Quantum Max Cut on a 4-regular graph with 10 vertices and 20 edges

On 10 qubits, hᵢⱼ = (1 − SWAPᵢⱼ)/2 projects on a singlet. Bound the top eigenvalue λ of Σ hᵢⱼ over the 20 edges 1–2, 1–3, 1–5, 1–7, 2–3, 2–4, 2–10, 3–4, 3–7, 4–5, 4–9, 5–6, 5–8, 6–7, 6–9, 6–10, 7–8, 8–9, 8–10, 9–10.

Bounds are rounded outwards (lower ones down, upper ones up). Percentages come from the printed bounds, and the share of λ that the matching achieves is rounded down.

Any state's score bounds λ from below. A maximum cut, {1,3,4,6,8,10} | {2,5,7,9}, misses 1–3, 3–4, 6–10, 8–10, and scores 16/2 as a product state. Singlets on the matching 1–3, 2–10, 4–9, 5–8, 6–7 leave 1/4 on the other edges, and score 5 + 15/4 = 8.75.

From above, a star of d edges has Σh ≤ (d+1)/2, so the positive parts of 2⟨h⟩ − 1 form a fractional matching. Its dual, yᵢ + yⱼ ≥ 1 with y = 1/2 on every vertex, gives λ ≤ (20 + 5)/2 = 12.5.

Squares of Hermitian operators are nonnegative, and expand by h² = h and {hᵢⱼ, hᵢₖ} = (hᵢⱼ + hᵢₖ − hⱼₖ)/2. Images are under (6 8).
  (4 − 2(h₁,₂ + h₁,₃ + h₁,₅) − h₁,₇)² = 16 − 7(h₁,₂ + h₁,₃ + h₁,₅) − 4h₁,₇ − 2(h₂,₃ + h₂,₅ + h₃,₅) − (h₂,₇ + h₃,₇ + h₅,₇), weight 12
  (7 − 4h₁,₂ − 3(h₂,₃ + h₂,₁₀) − 2h₂,₄)² = 49 − 24h₁,₂ − 19.5(h₂,₃ + h₂,₁₀) − 14h₂,₄ − 6(h₁,₃ + h₁,₁₀) − 4h₁,₄ − 3(h₃,₄ + h₄,₁₀) − 4.5h₃,₁₀, weight 9
  (8 − 2h₂,₄ − 4(h₃,₄ + h₄,₉) − 3h₄,₅)² = 64 − 17h₂,₄ − 30(h₃,₄ + h₄,₉) − 24h₄,₅ − 4(h₂,₃ + h₂,₉) − 3h₂,₅ − 6(h₃,₅ + h₅,₉) − 8h₃,₉, weight 6
  (6 − 3h₁,₅ − 2(h₄,₅ + h₅,₆ + h₅,₈))² = 36 − 18h₁,₅ − 13(h₄,₅ + h₅,₆ + h₅,₈) − 3(h₁,₄ + h₁,₆ + h₁,₈) − 2(h₄,₆ + h₄,₈ + h₆,₈), weight 12
  (5 − 2(h₅,₆ + h₆,₇ + h₆,₉ + h₆,₁₀))² = 25 − 10(h₅,₆ + h₆,₇ + h₆,₉ + h₆,₁₀) − 2(h₅,₇ + h₅,₉ + h₅,₁₀ + h₇,₉ + h₇,₁₀ + h₉,₁₀), weight 15, 2 images
  (7 − 2h₁,₇ − 3(h₃,₇ + h₆,₇ + h₇,₈))² = 49 − 15h₁,₇ − 21(h₃,₇ + h₆,₇ + h₇,₈) − 3(h₁,₃ + h₁,₆ + h₁,₈) − 4.5(h₃,₆ + h₃,₈ + h₆,₈), weight 7
  (7 − 3(h₄,₉ + h₆,₉ + h₈,₉ + h₉,₁₀))² = 49 − 19.5(h₄,₉ + h₆,₉ + h₈,₉ + h₉,₁₀) − 4.5(h₄,₆ + h₄,₈ + h₄,₁₀ + h₆,₈ + h₆,₁₀ + h₈,₁₀), weight 6
  (9 − 4(h₂,₁₀ + h₆,₁₀ + h₈,₁₀ + h₉,₁₀))² = 81 − 32(h₂,₁₀ + h₆,₁₀ + h₈,₁₀ + h₉,₁₀) − 8(h₂,₆ + h₂,₈ + h₂,₉ + h₆,₈ + h₆,₉ + h₈,₉), weight 4
  (3 − 2(h₁,₃ + h₁,₇ + h₃,₇))² = 9 − 6(h₁,₃ + h₁,₇ + h₃,₇), weight 24
  (3 − 2(h₂,₃ + h₂,₄ + h₃,₄))² = 9 − 6(h₂,₃ + h₂,₄ + h₃,₄), weight 13
The weighted sum is ≥ 0, with constant 12×16 + 9×49 + 6×64 + 12×36 + 2×15×25 + 7×49 + 6×49 + 4×81 + 24×9 + 13×9 = 3493. Dropping non-edges, each coefficient of −h should reach 303:
  1–2: 12×7 + 9×24 = 300, short by 3
  1–3: 12×7 + 9×6 + 7×3 + 24×6 = 303
  1–5: 12×7 + 12×18 = 300, short by 3
  1–7: 12×4 + 7×15 + 24×6 = 297, short by 6
  2–3: 12×2 + 9×19.5 + 6×4 + 13×6 = 301.5, short by 1.5
  2–4: 9×14 + 6×17 + 13×6 = 306
  2–10: 9×19.5 + 4×32 = 303.5
  3–4: 9×3 + 6×30 + 13×6 = 285, short by 18
  3–7: 12×1 + 7×21 + 24×6 = 303
  4–5: 6×24 + 12×13 = 300, short by 3
  4–9: 6×30 + 6×19.5 = 297, short by 6
  5–6, 5–8: 12×13 + 15×10 = 306
  6–7, 7–8: 15×10 + 7×21 = 297, short by 6 each
  6–9, 8–9: 15×10 + 6×19.5 + 4×8 = 299, short by 4 each
  6–10, 8–10: 15×10 + 6×4.5 + 4×32 = 305
  9–10: 2×15×2 + 6×19.5 + 4×32 = 305
Since h ≤ 1, λ ≤ (3493 + 60.5)/303 < 11.7278.

Diagonalization certifies 10.55232 ≤ λ ≤ 10.55233. Measured from the lower end, the stars are 18% off and these squares 11%. At level k of a hierarchy, a semidefinite program finds the best sum of squares of degree-k polynomials in Paulis or swaps:
  Pauli level 1 (37 moments): λ ≤ 15.0166, 42% off
  swap level 1 (471 moments, 0.1 s): λ ≤ 10.8271, 2.6% off
  Pauli level 2 (471 moments, 0.3 s): λ ≤ 10.6396, 0.83% off
  swap level 1 plus products of two edges (2096 moments, 7 s): λ ≤ 10.55233, <0.001% off

Uncertified ⟨h⟩ at swap level 1 (in brackets, the top eigenstate), for one edge of each symmetry class: 0.47 (0.27) on 1–2, 0.52 (0.69) on 1–3, 0.63 (0.61) on 1–5, 0.55 (0.59) on 1–7, 0.43 (0.39) on 2–3, 0.43 (0.32) on 2–4, 0.73 (0.90) on 2–10, 0.56 (0.65) on 3–4, 0.35 (0.08) on 3–7, 0.57 (0.58) on 4–5, 0.69 (0.66) on 4–9, 0.59 (0.62) on 5–6, 0.65 (0.68) on 6–7, 0.57 (0.60) on 6–9, 0.48 (0.34) on 6–10, 0.34 (0.35) on 9–10. The relaxation puts 12.081 on the 36 pairs within {1,2,4…10}, where a total spin ≥ 1/2 allows (9 − 1)(9 + 3)/8 = 12. That constraint alone gives 10.8185, closing 3% of the gap.

Total spin 5 scores 0. For each lower total spin S, the top eigenvalue, and its bound from swap level 1 with ⟨hS²⟩ = S(S+1)⟨h⟩ imposed:
  S = 4, irrep [9,1], dimension 10 − 1 = 9: x/2 ≈ 3.555, where x⁴ − 18x³ + 112x² − 279x + 236 = 0; bound 3.575
  S = 3, irrep [8,2], dimension 45 − 10 = 35: 6.436; bound 6.617
  S = 2, irrep [7,3], dimension 120 − 45 = 75: 8.614; bound 8.845
  S = 1, irrep [6,4], dimension 210 − 120 = 90: 10.052; bound 10.289
  S = 0, irrep [5,5], dimension 252 − 210 = 42: 10.552; bound 10.778
Only S = 0 has a bound reaching λ.

By the printed squares alone, the matching achieves 8.75/11.7278 ≥ 74.6% of λ.